Boundary terms in a cluster bound for the attractive Hubbard model on a chain with triangles, pentagons and six sites per cell at n = 3/2

Spin-½ electrons move on an infinite one-dimensional lattice with sites A, B, C, D, E and F in each cell. Each cell's bonds, with the far end's cell offset in brackets, are of four types:
  α: A–F, C–E, C–E(1), F–A(1)
  β: B–E, B–F, D–E, D–F
  γ: E–F
  δ: B–D(1)
Coordination numbers are 2 for A and C, 3 for B and D, and 5 for E and F.

  H = −Σ_bonds t T_ij + Σ_sites U d_i,

with T_ij = Σ_σ (c†_iσ c_jσ + h.c.), n_i = n_i↑ + n_i↓ and d_i = n_i↑ n_i↓. Here t = 1 and U = −3. There are n = 3/2 electrons per site, or 9 per cell, and e is the ground-state energy per site.

Take the cluster B0 C0 E0 F0 D1, with sites numbered 1 to 5 in that order. Sites are named by position, so B1 is site B of cell 1. Which equalities between the means of equivalent operators raise its lower bound on e most, starting from equal weights?

Bounds are rounded outwards (lower ones down, upper ones up). Gaps and percentages come from the printed numbers.

Averaging a ground state over the lattice's symmetries keeps its energy and gives equivalent terms equal means. The equivalent sites are A ~ C, B ~ D and E ~ F. So if a cluster operator h has the same total coefficient, for each type of term, as one cell of H − μ Σ n_i, then 6e − 9μ = ⟨h⟩, which is at least the lowest level λ of h over all sectors of particle number and Sᶻ. Each bound has its own best μ, and a cluster's means refer to a mixture of the lowest states of h with the right density. The cluster has the bonds α 23, β 13 14, γ 34, δ 15. Equal weights give
  h = −4 T_23 − 2(T_13 + T_14) − (T_15 + T_34) − 6 d_2 − 3(d_1 + d_3 + d_4 + d_5) − μ[2 n_2 + (n_1 + n_3 + n_4 + n_5)],
and e ≥ −3.4829 at μ ≈ −0.03. The largest sector has 100 states. Some of the means that should agree are (uncertified)
  d_1 0.664, d_5 0.976;
  d_3 0.182, d_4 0.829;
  T_13 0.988, T_14 0.396;
  n_1 1.553, n_5 1.974;
  n_3 0.747, n_4 1.746.

Upper bounds come from trial states. Uncorrelated sites, filled at random so as to minimize just the on-site terms, have energy −2.25. A BCS state (on-site pair amplitudes up to 0.31) gives e ≤ −2.8917. Matrix-product states of bond dimension 16, 40 and 100 give e ≤ −2.8890, −2.9154 and −2.9234. A gap is the distance from a lower bound to −2.9234, relative to the energy −2.25 + 2.9234 = 0.6734 gained over the uncorrelated sites.

If operators O₁ and O₂ are equivalent in the lattice, a multiple of O₁ − O₂ may be added to h, and the best one forces ⟨O₁⟩ = ⟨O₂⟩. We write S_i for the spin at i and Y_ij = Σ_σ (c†_iσ c_jσ + h.c.)(n_i,−σ − n_j,−σ)². For the five types of operator whose means disagree most, among simple ones on up to three orbitals, imposing just the most violated relation gives
  n_1 n_4 n_5 − n_1 n_3 n_5, with mean 3.432: e ≥ −3.3592;
  n_4 n_5 − n_3 n_5, with mean 1.979: e ≥ −3.3511;
  n_1 n_4 − n_1 n_3, with mean 1.731: e ≥ −3.3584;
  n_4 T_13 − n_3 T_14, with mean 1.462: e ≥ −3.3990;
  n_1 T_25 − n_5 T_12, with mean 1.320: e ≥ −3.4125.
Each step below makes such trials and keeps the best, reoptimizing all coefficients. An arrow is a translation, and ~ another symmetry.
step | O₁ | O₂ | their sites | ⟨O₁⟩, ⟨O₂⟩ before | both after | lower bound | its rise as a share of the starting gap
1 | n_4 n_5 | n_3 n_5 | F0 D1 ~ E0 D1 | 3.448, 1.469 | 2.404 | −3.3511 | 24%
2 | n_2 d_5 | n_2 d_1 | C0 D1 ~ C0 B0 | 1.606, 0.676 | 1.243 | −3.2426 | 19%
3 | n_1 T_25 | n_5 T_12 | B0 C0 D1 ~ D1 B0 C0 | 0.189, −0.570 | −0.215 | −3.2215 | 3.8%
4 | T_35 | T_45 | E0 D1 ~ F0 D1 | 0.043, −0.602 | −0.088 | −3.1961 | 4.5%
5 | n_1 d_4 | n_1 d_3 | B0 F0 ~ B0 E0 | 1.071, 0.738 | 0.904 | −3.1644 | 5.7%
6 | Y_14 | Y_13 | B0 F0 ~ B0 E0 | 0.690, 0.218 | 0.298 | −3.1393 | 4.5%
7 | n_1 n_3 n_5 | n_1 n_4 n_5 | B0 E0 D1 ~ B0 F0 D1 | 3.572, 3.283 | 3.566 | −3.1301 | 1.6%
8 | Y_12 | Y_25 | B0 C0 ~ C0 D1 | −0.033, −0.120 | −0.048 | −3.1258 | 0.8%
9 | n_5 T_14 | n_5 T_13 | D1 B0 F0 ~ D1 B0 E0 | 0.668, 0.496 | 0.614 | −3.1244 | 0.3%
10 | n_1 n_3 | n_1 n_4 | B0 E0 ~ B0 F0 | 2.081, 1.975 | 2.025 | −3.1212 | 0.6%
11 | n_4 S_3·S_5 | n_3 S_4·S_5 | F0 E0 D1 ~ E0 F0 D1 | −0.004, −0.057 | −0.003 | −3.1206 | 0.1%
12 | n_1 T_35 | n_1 T_45 | B0 E0 D1 ~ B0 F0 D1 | −0.054, −0.124 | −0.095 | −3.1199 | 0.1%

Steps 1, 2, 3, 4, 5, 6, 7, 8, 9, 10, 11 and 12 bring in operators that h did not contain. Rounded to three decimals, the final certificate, at μ = 0.147, adds to h
  0.894(n_4 n_5 − n_3 n_5) + 1.2(n_2 d_5 − n_2 d_1) + 0.788(n_1 T_25 − n_5 T_12) + 0.214(T_35 − T_45) + 1.717(n_1 d_4 − n_1 d_3) + 0.093(Y_14 − Y_13) + 0.386(n_1 n_3 n_5 − n_1 n_4 n_5) + 0.519(Y_12 − Y_25) + 0.268(n_5 T_14 − n_5 T_13) + 0.394(n_1 n_3 − n_1 n_4) + 0.125(n_4 S_3·S_5 − n_3 S_4·S_5) + 0.134(n_1 T_35 − n_1 T_45).
With 0, 1, 2, … electrons the lowest levels are about 0.00, −5.11, −11.91, −15.06, −19.97, −20.041, −20.041, −20.042, −20.044, −20.032, −19.76. The proved minimum gives e ≥ [−20.0442 + 0.147 × 9]/6 = −3.1202. A separate certificate, not shown, has less rounded coefficients, and its own minimum over all particle numbers gives −3.1199.

Optimizing the weights of H's terms imposes 5 relations and gives −3.1907. Whole families, with P_ij = c†_i↑ c†_i↓ c_j↓ c_j↑ + h.c., X_ij = Σ_σ (c†_iσ c_jσ + h.c.) n_i,−σ, S_ij = ½ c†_i σ c_j + h.c. (σ being the Pauli matrices) and R_kij = c†_k↑ c†_k↓ (c_i↓ c_j↑ + c_j↓ c_i↑) + h.c., add to that:
family | more relations | lower bound | share of that gap closed
+ X_ij | 8 | −3.1187 | 27%
+ T_ij | 2 | −3.1212 | 26%
+ n_k T_ij | 6 | −3.1226 | 25%
+ d_k T_ij | 6 | −3.1261 | 24%
+ Y_ij | 3 | −3.1479 | 16%
+ S_k·S_ij | 6 | −3.1590 | 12%
+ R_kij | 6 | −3.1661 | 9.2%
+ d_k S_i·S_j | 6 | −3.1797 | 4.1%
+ n_k S_i·S_j | 6 | −3.1801 | 4.0%
+ S_i·S_j | 3 | −3.1807 | 3.7%
+ n_i d_j | 8 | −3.1867 | 1.5%
+ d_i d_j | 3 | −3.1885 | 0.8%
+ P_ij | 3 | −3.1896 | 0.4%
+ n_i n_j | 3 | −3.1904 | 0.1%
+ the families on up to two orbitals together | 33 | −3.1119 | 29%
+ the families on up to three orbitals together | 70 | −3.1108 | 30%
The first eight families' largest mismatches at the optimized weights are X_52 0.130 against X_12 −0.291; T_25 0.184 against T_12 −0.397; n_1 T_25 0.342 against n_5 T_12 −0.716; d_1 T_25 0.151 against d_5 T_12 −0.326; Y_35 −0.196 against Y_45 −0.748; S_4·S_15 0.136 against S_3·S_15 0.035; R_345 0.224 against R_435 0.019; d_1 S_3·S_5 −0.009 against d_1 S_4·S_5 −0.089.
The family n_k n_i n_j, with one relation, gains next to nothing alone and has no row. The last row took 1 s from a warm start, and the twelve chosen relations reach 98% of its gain over their starting point.

The gap 0.1874 of the best bound splits among the terms of H by the difference of their uncertified means:
term | coefficient per site | mean in the bound | in the best trial state | part of the gap
d_i on A and C | −1 | 0.656 | 0.784 | −0.128
d_i on B and D | −1 | 0.863 | 0.691 | 0.172
d_i on E and F | −1 | 0.431 | 0.445 | −0.014
T_ij on α bonds | −2/3 | 1.138 | 0.676 | 0.308
T_ij on β bonds | −2/3 | 0.337 | 0.646 | −0.206
T_ij on γ bonds | −1/6 | 0.878 | 0.252 | 0.104
T_ij on δ bonds | −1/6 | 0.189 | 0.481 | −0.049

Result: −3.1108 ≤ e ≤ −2.9234, a gap of 28%. The lower bound comes from adding the families on up to three orbitals together, by a separate certificate that is not shown. The best mean-field energy found, −2.8917, is too high by 0.0317 to 0.2191.